Quantum free energy of a quartic well with a shoulder at T = 1

With ħ and Boltzmann's constant 1, H = p²/2 + V on the whole line, and V = (1/2)x⁴ − x² + 2x. Bound F = −T ln Z, where Z = tr e^(−H/T).

Bounds are rounded outwards (lower ones down, upper ones up), and the gaps between them come from the printed numbers, unless stated otherwise.

Take a Gaussian state centred at −10/9 with variances 2/9 in x and 3/2 in p. By Wick, ⟨x⁴⟩ ≈ 3.3184 and ⟨x²⟩ ≈ 1.4568, so ⟨H⟩ ≈ 0.7500 + 1.6592 − 1.4568 − 2.2222 ≈ −1.2698. The variances' product is (n + ½)² = 1/3, and that Bose occupation n gives the entropy S = (n + 1)ln(n + 1) − n ln n ≈ 0.2782. Any state has ⟨H⟩ − TS ≥ F (Gibbs–Bogoliubov), so F ≤ −1.5480.

Oscillator states |n⟩ of frequency 21/8 about −9/8 have ⟨H⟩ ≈ 0.10884n² + 2.4868n − 1.4713, whose lowest values are −1.471, 1.124, 3.938, 6.969, 10.217. By Peierls's inequality their Boltzmann factors sum to at most Z, so all those with n ≤ 39 together give F ≤ −1.5476.

From below, V = (5/6)x² + 2x − 121/72 + P with P = (1/2)(x² − 11/6)² ≥ 0. Dropping P lowers every level, and leaves a harmonic well with floor −1037/360 at −6/5 and ω² = 5/3. The floor plus T ln(2 sinh(ω/2T)), about −2.8806 + 0.3239, gives F ≥ −2.5567.

Golden–Thompson, tr e^(A+B) ≤ tr e^A e^B, puts F above its classical value: Z ≤ √(T/2π) ∫e^(−V/T). The first factor is 0.39894, and interval arithmetic puts the integral at most 16.677, so F ≥ −1.8951. Keeping ω²(x + 1)²/2 with the kinetic energy, for ω = 5/3, Mehler's kernel gives Z ≤ √(ω/(2π sinh(ω/T))) ∫exp((κ(x + 1)² − V)/T) with κ = ω²/2 − Tω tanh(ω/2T) ≈ 0.2518. The first factor is 0.32235, and with κ unrounded the integral is at most 18.013, so F ≥ −1.7590.

Jensen's inequality for paths about their centroid (Feynman–Hibbs) smears V with variance 1/(12T) = 1/12 into (1/2)x⁴ − (3/4)x² + 2x − 7/96. The same formula then bounds Z from below, with an integral of at least 12.504, so F ≤ −1.6071. Binding paths to their centroid with frequency ω = 5/2 (Feynman–Kleinert) cuts the variance to v = (T/ω²)(u coth u − 1) ≈ 0.07577, where u = ω/2T, and adds T ln(sinh u/u) − ω²v/2 ≈ 0.01128. The potential is then about 0.5x⁴ − 0.7727x² + 2x − 0.05588. Unrounded, it gives an integral of at least 12.6777, so F ≤ −1.6209.

Another split, picked for its gap in a larger basis, is V = 3x² + 2x − 8 + P with P = (1/2)(x² − 4)². Now keep P, and let Π project on the harmonic well's lowest states. The levels of ΠHΠ bound F from above. Replacing P by the smaller PΠ(ΠPΠ)⁻¹ΠP (Bazley–Fox) bounds it from below, and changes only finitely many harmonic levels, so the rest sum exactly. Gaps are relative to the estimated mean energy above V's minimum, Δ ≈ 1.67.
states | F ≥ | F ≤ | gap/Δ | time
2 | −2.928 | −0.881 | 123% | <0.01 s
4 | −1.670 | −1.564 | 6.3% | <0.01 s
6 | −1.6302 | −1.6216 | 0.51% | <0.01 s
8 | −1.6283 | −1.6272 | 0.066% | <0.01 s
12 | −1.628140 | −1.628125 | 0.00090% | <0.01 s
16 | −1.6281378 | −1.6281373 | 3.0×10⁻⁵% | <0.01 s
With 8 states the first levels lie in [−1.5015, −1.5010], [0.716, 0.720], [2.316, 2.327], [4.07, 4.12], [6.10, 6.16]. With the first split, 12 states would leave an unrounded gap of 0.048% of Δ. That split's harmonic bound beats the first row's lower bound.

These are the bounds on F over a range of temperatures, with each simple method's parameters chosen anew.
T | harmonic: F ≥ | classical: F ≥ | Mehler: F ≥ | 16 states | Gaussian: F ≤ | Peierls: F ≤ | Hibbs: F ≤ | Kleinert: F ≤
4 | −7.029 | −5.297 | −5.260 | [−5.226, −5.224] | −4.744 | −4.837 | −5.224 | −5.225
2 | −3.652 | −2.537 | −2.475 | [−2.406, −2.405] | −2.136 | −2.139 | −2.402 | −2.403
1 | −2.557 | −1.896 | −1.759 | [−1.629, −1.628] | −1.548 | −1.547 | −1.607 | −1.620
1/2 | −2.275 | −2.002 | −1.735 | [−1.508, −1.507] | −1.473 | −1.474 | −1.399 | −1.489
1/4 | −2.237 | −2.255 | −1.876 | [−1.502, −1.501] | −1.470 | −1.471 | −1.102 | −1.475